A moment bootstrap for the extended Hubbard model on the chain at n = 2/3

Spin-½ electrons move on an infinite one-dimensional lattice. The bonds are j–(j+1). Each site has two bonds.

  H = Σ_bonds [−t T_ij + V n_i n_j] + Σ_sites U d_i,

with T_ij = Σ_σ (c†_iσ c_jσ + h.c.), n_i = n_i↑ + n_i↓ and d_i = n_i↑ n_i↓. Here t = 1, V = 3 and U = 4. There are n = 2/3 electrons per site, and e is the ground-state energy per site. Which families of operators raise the lower bound on e most?

Bounds on e are rounded outwards (lower ones down, upper ones up). Gaps and percentages come from the rounded bounds.

For any operators O_a, the matrix ⟨O_a† O_b⟩ is positive semidefinite. The expectation values (moments) of a ground state averaged over the symmetries of H obey this. So the least energy of all symmetric moments that do, and that have the given density, is a lower bound, which a sum of squares certifies. The equation of motion
  [c_1↑, H] = −[c_0↑ + c_2↑] + 4 n_1↓ c_1↑ + 3 [n_0 + n_2] c_1↑
suggests which O to try.

Positive density matrices on single bonds, kept throughout, give e ≥ −0.5206. At that optimum the amplitudes g = ⟨c†_i↑ c_j↑⟩ around a site have Σg² = 2 × 0.3284² ≈ 0.216, within Pauli's limit ⟨n↑⟩(1 − ⟨n↑⟩) = 0.333 × 0.667 ≈ 0.222. Operators are taken from windows: those of radius 0 to 6, counted in bonds, around the site 0 hold 1, 3, 5, 7, 9, 11 and 13 sites. Taking as O every c_i and c†_i in the largest window gives −0.4027. That optimum has Σg² = 2 × 0.278² ≈ 0.155. The site is empty, spin up, spin down or doubly occupied with probabilities 0.479, 0.188, 0.188 and 0.145, for which Cauchy–Schwarz allows 0.188(√0.479 + √0.145)² ≈ 0.216. Adding b_iσ = (2n_i,−σ − 1)c_iσ gives −0.3313. With windows of radius 0, 1, 2, 3, 5 and 6 this bound is −0.5206, −0.5175, −0.3666, −0.3481, −0.3338 and −0.3313.

Upper bounds come from trial states. Uncorrelated sites, filled at random so as to minimize just the on-site terms, have energy 4/3. A Hartree–Fock state in a tripled cell (local spins up to 0.22, hardly any net spin) gives e ≤ 0.1703. Matrix-product states of bond dimension 16, 40 and 100 give e ≤ 0.0488, 0.0435 and 0.0425. A gap is the distance from a lower bound to 0.0425, relative to the energy 4/3 − 0.0425 ≈ 1.2908 gained over the uncorrelated sites.

Each round now tries every remaining family and keeps the best. One-site operators fill the window of radius 6, and the others that of radius 5, which has 10 bonds. Here a pair i, j is a bond; a triple i, j, k is any three connected sites; l is two bonds from i; ñ_i = n_i − 1; S is the spin. Adjoints and all spin components are included. The 3-site ρ is the density matrix of the sites 0 1 2. A ground state also has ⟨[H, O]⟩ = 0, which is tried for number-conserving O of low degree whose equation needs no new moments. Each entry is the rise of the rounded lower bound, in percent of the distance 0.3738 from −0.3313 to the upper bound, and 0 stands for anything under 0.05.
family | new moments at first | round 1 | round 2 | round 3 | round 4 | round 5 | round 6
{n_i, n_i², S_i, c†_i c_j} | 109 | 52.1 | 6.4 | 1.5 | 0.3 | 0 | 0
{c_i c_i, c_i c_j} | 39 | 12.4 | 0 | 0 | 0 | 0 | 0
ñ_i c_j | 68 | 50.1 | 9.9 | kept | kept | kept | kept
S_i c_j | 92 | 9.0 | 1.1 | 2.6 | kept | kept | kept
c†_i c_j c_j | 68 | 2.8 | 1.1 | 1.3 | 3.0 | kept | kept
S_i S_j | 26 | 0 | 0 | 0 | 0 | 0 | 0
ñ_i ñ_j | 10 | 0 | 0 | 0 | 0 | 0 | 0
S_i b_j | 92 | 2.2 | 1.0 | 0.3 | 1.8 | 1.1 | 0.9
ñ_i ñ_j c_k | 139 | 0 | 3.2 | 2.5 | 2.6 | 2.0 | kept
S_i c_l | 86 | 0.2 | 2.7 | 0.6 | 1.8 | 1.4 | 1.4
3-site ρ | 47 | 64.1 | kept | kept | kept | kept | kept
⟨[H, O]⟩ = 0 | 0 | no equations | 0.1 | 0 | 0 | 0 | 0
Once 3-site ρ is in, the gain from ñ_i ñ_j c_k grows from 0% to 3.2%. Once 3-site ρ is in, the gain from S_i c_l grows from 0.2% to 2.7%. Most of what {n_i, n_i², S_i, c†_i c_j} offered in round 1 is also supplied by 3-site ρ. Most of what ñ_i c_j offered in round 1 is also supplied by 3-site ρ.

In the ladder each row adds to those above it. The last columns are some uncertified means at one optimum. Sums and limits use their unrounded values.
added | moments | largest matrix | seconds for this solve alone | lower bound | gap | d_i | T_ij | n_i n_j | S_i·S_j | Σg² | its Cauchy–Schwarz limit
bonds only | 10 | 4 | <0.1 | −0.5206 | 44% | 0.104 | 1.313 | 0.126 | −0.095 | 0.216 | 0.222
c_i | 21 | 13 | <0.1 | −0.4027 | 34% | 0.145 | 1.112 | 0.043 | −0.032 | 0.155 | 0.216
b_i | 43 | 26 | <0.1 | −0.3313 | 29% | 0.122 | 1.088 | 0.090 | −0.067 | 0.148 | 0.222
3-site ρ | 90 | 26 | <0.1 | −0.0916 | 10% | 0.096 | 1.007 | 0.178 | −0.107 | 0.127 | 0.221
ñ_i c_j | 150 | 46 | 0.1 | −0.0547 | 7.5% | 0.092 | 0.984 | 0.187 | −0.091 | 0.121 | 0.220
S_i c_j | 266 | 66 | 0.2 | −0.0449 | 6.8% | 0.090 | 0.971 | 0.188 | −0.100 | 0.118 | 0.220
c†_i c_j c_j | 390 | 86 | 0.6 | −0.0337 | 5.9% | 0.088 | 0.986 | 0.200 | −0.109 | 0.121 | 0.219
ñ_i ñ_j c_k | 635 | 113 | 1 | −0.0261 | 5.3% | 0.088 | 0.977 | 0.200 | −0.106 | 0.119 | 0.219
S_i c_l | 874 | 131 | 3 | −0.0209 | 4.9% | 0.088 | 0.980 | 0.202 | −0.106 | 0.120 | 0.220
all the others at once | 1406 | 151 | 8 | −0.0146 | 4.4% | 0.092 | 0.990 | 0.202 | −0.107 | 0.122 | 0.220

From the bound −0.0209 after round 6, leaving out ñ_i c_j costs 0.0370; c_i costs 0.0341; 3-site ρ costs 0.0246; b_i costs 0.0230; S_i c_j costs 0.0147; c†_i c_j c_j costs 0.0079; ñ_i ñ_j c_k costs 0.0075; S_i c_l costs 0.0052.

The gap 0.0571 of the best bound splits among the terms of H by the difference of their uncertified means:
term | coefficient per site | mean in the bound | in the best trial state | part of the gap
d_i | 4 | 0.09228 | 0.09461 | 0.0093
T_ij | −1 | 0.98992 | 0.98857 | 0.0014
n_i n_j | 3 | 0.20209 | 0.21753 | 0.0463
These approximate parts add up to 0.0570.

Result: −0.0146 ≤ e ≤ 0.0425, a gap of 4.4%. The best mean-field energy found, 0.1703, is too high by 0.1278 to 0.1849.